Classical spins with off-diagonal terms on the hyperoctagon lattice, with J₁, Γ₁ and J₂

The infinite hyperoctagon lattice has sites (1,0,−1), (0,0,0), (−1,1,0), (0,−1,1), repeated with periods (2,2,2), (2,−2,2) and (−2,2,2), with metric R² = x² + y² + z². Each site has a classical unit vector S in three dimensions, and each pair of class 1 has the energy J₁ S·S′ − Γ₁ n_αn_β(S_αS′_β + S_βS′_α) and each pair of class 2 has the energy J₂ S·S′. For the separation (x, y, z) from S to S′, n is the shortest integer vector along it, and α, β are the axes on which n is not zero.

class | R² | example | pairs per site
1 | 2 | (0,0,0) to (−1,1,0) | 3/2
2 | 6 | (2,1,−1) to (0,0,0) | 3

Bound the ground-state energy per site, E₀, for (J₁, Γ₁, J₂) = (3, −2, 2), (−3, −5, 1), (−3, 3, 1) and (−2, 3, 1).

Decimal bounds are rounded outwards (lower ones down, upper ones up). Gaps come from the printed bounds.

The Luttinger–Tisza method relaxes |S| = 1 on every site to ⟨|S|²⟩ = 1 on average. The energy is then a quadratic form in Fourier modes, so E₀ ≥ min λ(k), where λ is the lowest eigenvalue of Λ = ½ Σ M e^(ik·r), summed over the separations r from one sublattice to another, with M the matrix of a bond S·MS′. Here k·r = ux + vy + wz, and the sublattices are those of (0,0,0), (0,−1,1), (1,0,−1) and (−1,1,0). The nonzero upper entries are
Λ(1x,2x) = Λ(1y,2y) = Λ(1z,2z) = (1/2)J₁ e^(i(−v+w)) + (1/2)J₂(e^(i(2u+v−w)) + e^(i(−2u+v−w)))
Λ(1x,3x) = Λ(1y,3y) = Λ(1z,3z) = (1/2)J₁ e^(i(u−w)) + (1/2)J₂(e^(i(−u+2v+w)) + e^(i(−u−2v+w)))
Λ(1x,3z) = Λ(1z,3x) = (1/2)Γ₁ e^(i(u−w))
Λ(1x,4x) = Λ(1y,4y) = Λ(1z,4z) = (1/2)J₁ e^(i(−u+v)) + (1/2)J₂(e^(i(u−v+2w)) + e^(i(u−v−2w)))
Λ(1x,4y) = Λ(1y,4x) = (1/2)Γ₁ e^(i(−u+v))
Λ(1y,2z) = Λ(1z,2y) = (1/2)Γ₁ e^(i(−v+w))
Λ(2x,3x) = Λ(2y,3y) = Λ(2z,3z) = (1/2)J₁ e^(i(−u−v)) + (1/2)J₂(e^(i(u+v+2w)) + e^(i(u+v−2w)))
Λ(2x,3y) = Λ(2y,3x) = −(1/2)Γ₁ e^(i(−u−v))
Λ(2x,4x) = Λ(2y,4y) = Λ(2z,4z) = (1/2)J₁ e^(i(u+w)) + (1/2)J₂(e^(i(−u+2v−w)) + e^(i(−u−2v−w)))
Λ(2x,4z) = Λ(2z,4x) = −(1/2)Γ₁ e^(i(u+w))
Λ(3x,4x) = Λ(3y,4y) = Λ(3z,4z) = (1/2)J₁ e^(i(−v−w)) + (1/2)J₂(e^(i(2u+v+w)) + e^(i(−2u+v+w)))
Λ(3y,4z) = Λ(3z,4y) = −(1/2)Γ₁ e^(i(−v−w))

Symmetric points of the zone, with some exact eigenvalues, are:
k₁ = (0°, 0°, 0°): (−J₁ − 2Γ₁ − 2J₂)/2, (Γ₁ − J₁ − 2J₂)/2 (×5), and six more
k₂ = (90°, 0°, 0°): (J₁ − Γ₁ − 2J₂)/2 (×5), (J₁ + 2Γ₁ − 2J₂)/2, and six more
k₃ = (45°, 45°, 0°): (J₁ − Γ₁ − 2J₂)/2, (Γ₁ − J₁ − 2J₂)/2, and ten more
k₄ = (45°, 45°, 45°)

For (3, −2, 2), the largest singular value of M is 5 in class 1 and 2 in class 2, so term by term E₀ ≥ −(3/2)·5 − 3·2 = −27/2.
In floating point, λ = −9/2, −5/2, −9/2, −4.3301 at the symmetric points. The least found is −4.5475, at k = (6°, 6°, 0°). A grid of N steps along each reciprocal period misses at most B(2π/N)²/8, where B sums bounds on Λ's second derivatives in those phases. With B = 63/8, the grids N = 8, 64, 8192 (refined only where needed, in interval arithmetic) have the least λ = −4.5240, −4.54735, −4.54749, and so prove E₀ ≥ −5.14, −4.5569, −4.5475, in 50 s. The eigenvector there would need |S|² = (0.94, 1.06, 1.06, 0.94) on the sublattices.
Coplanar spins with periods (2,2,2), (2,−2,2), (−2,2,2), pointing along [0,1,−1] at (0,0,0); [0,−1,−1] at (3,1,0); [0,−1,1] at (0,3,1); [0,1,1] at (1,0,3), have energies per site, coupling by coupling, of (−3/2, −1, −2) and E = −9/2. So −4.5475 ≤ E₀ ≤ −9/2. Relative to the size of the upper bound, the gaps were 200% (terms) and 1.1% (Luttinger–Tisza).

For (−3, −5, 1), the largest singular value of M is 8 in class 1 and 1 in class 2, so term by term E₀ ≥ −(3/2)·8 − 3·1 = −15.
Here λ = −3.4408, −15/2, −7.2118, −6.9282 at the symmetric points. The least found is −15/2, at k₂. With B = 213/32, the grids N = 8, 64, 8192 each have the least λ = −15/2, and so prove E₀ ≥ −8.02, −7.5081, −7.5001, in 2 s.
Noncoplanar spins with periods (4,0,0), (0,4,0), (0,0,4), pointing along [1,1,1] at (0,0,0); [1,1,−1] at (3,1,0); [−1,1,1] at (0,3,1); [1,−1,1] at (1,0,3); [−1,1,−1] at (3,2,1); [−1,−1,−1] at (2,2,2); [−1,−1,1] at (1,3,2); [1,−1,−1] at (2,1,3), have energies (−3/2, −5, −1) and E = −15/2. So −7.5001 ≤ E₀ ≤ −15/2. The gaps were 100% (terms) and 0.0013% (Luttinger–Tisza, all from the grid and rounding).

For (−3, 3, 1), the largest singular value of M is 6 in class 1 and 1 in class 2, so term by term E₀ ≥ −(3/2)·6 − 3·1 = −12.
Here λ = −3.3860, −4, −5.1561, −5.1962 at the symmetric points. The least found is −5.2464, at k = (45°, 45°, 32.4°). With B = 183/32, the grids N = 8, 64, 128 have the least λ = −5.2355, −5.2462, −5.24637, and so prove E₀ ≥ −5.68, −5.2531, −5.2481, in 20 s. The eigenvector there would need |S|² = (1.14, 0.86, 0.86, 1.14) on the sublattices.
Noncoplanar spins, optimized in the 16-site cell with periods (0,4,0), (4,0,4), (4,0,−4) (directions not listed), have energies (−2.6797, −2.7964, 0.3200) and E ≤ −5.1561. So −5.2481 ≤ E₀ ≤ −5.1561. The gaps were 133% (terms) and 1.8% (Luttinger–Tisza).

For (−2, 3, 1), the largest singular value of M is 5 in class 1 and 1 in class 2, so term by term E₀ ≥ −(3/2)·5 − 3·1 = −21/2.
Here λ = −3, −7/2, −4.2950, −4.3301 at the symmetric points. The least found is −4.3591, at k = (38.8°, 38.8°, 38.8°). With B = 165/32, the grids N = 8, 64, 128 have the least λ = −4.3513, −4.3590, −4.3591, and so prove E₀ ≥ −4.75, −4.3653, −4.3607, in 20 s. The eigenvector there would need |S|² = (1.1659, 0.9447, 0.9447, 0.9447) on the sublattices.
Noncoplanar spins, optimized in the 16-site cell with periods (0,4,0), (4,0,4), (4,0,−4) (directions not listed), have energies (−1.65086, −2.80167, 0.15754) and E ≤ −4.2949. So −4.3607 ≤ E₀ ≤ −4.2949. The gaps were 144% (terms) and 1.5% (Luttinger–Tisza).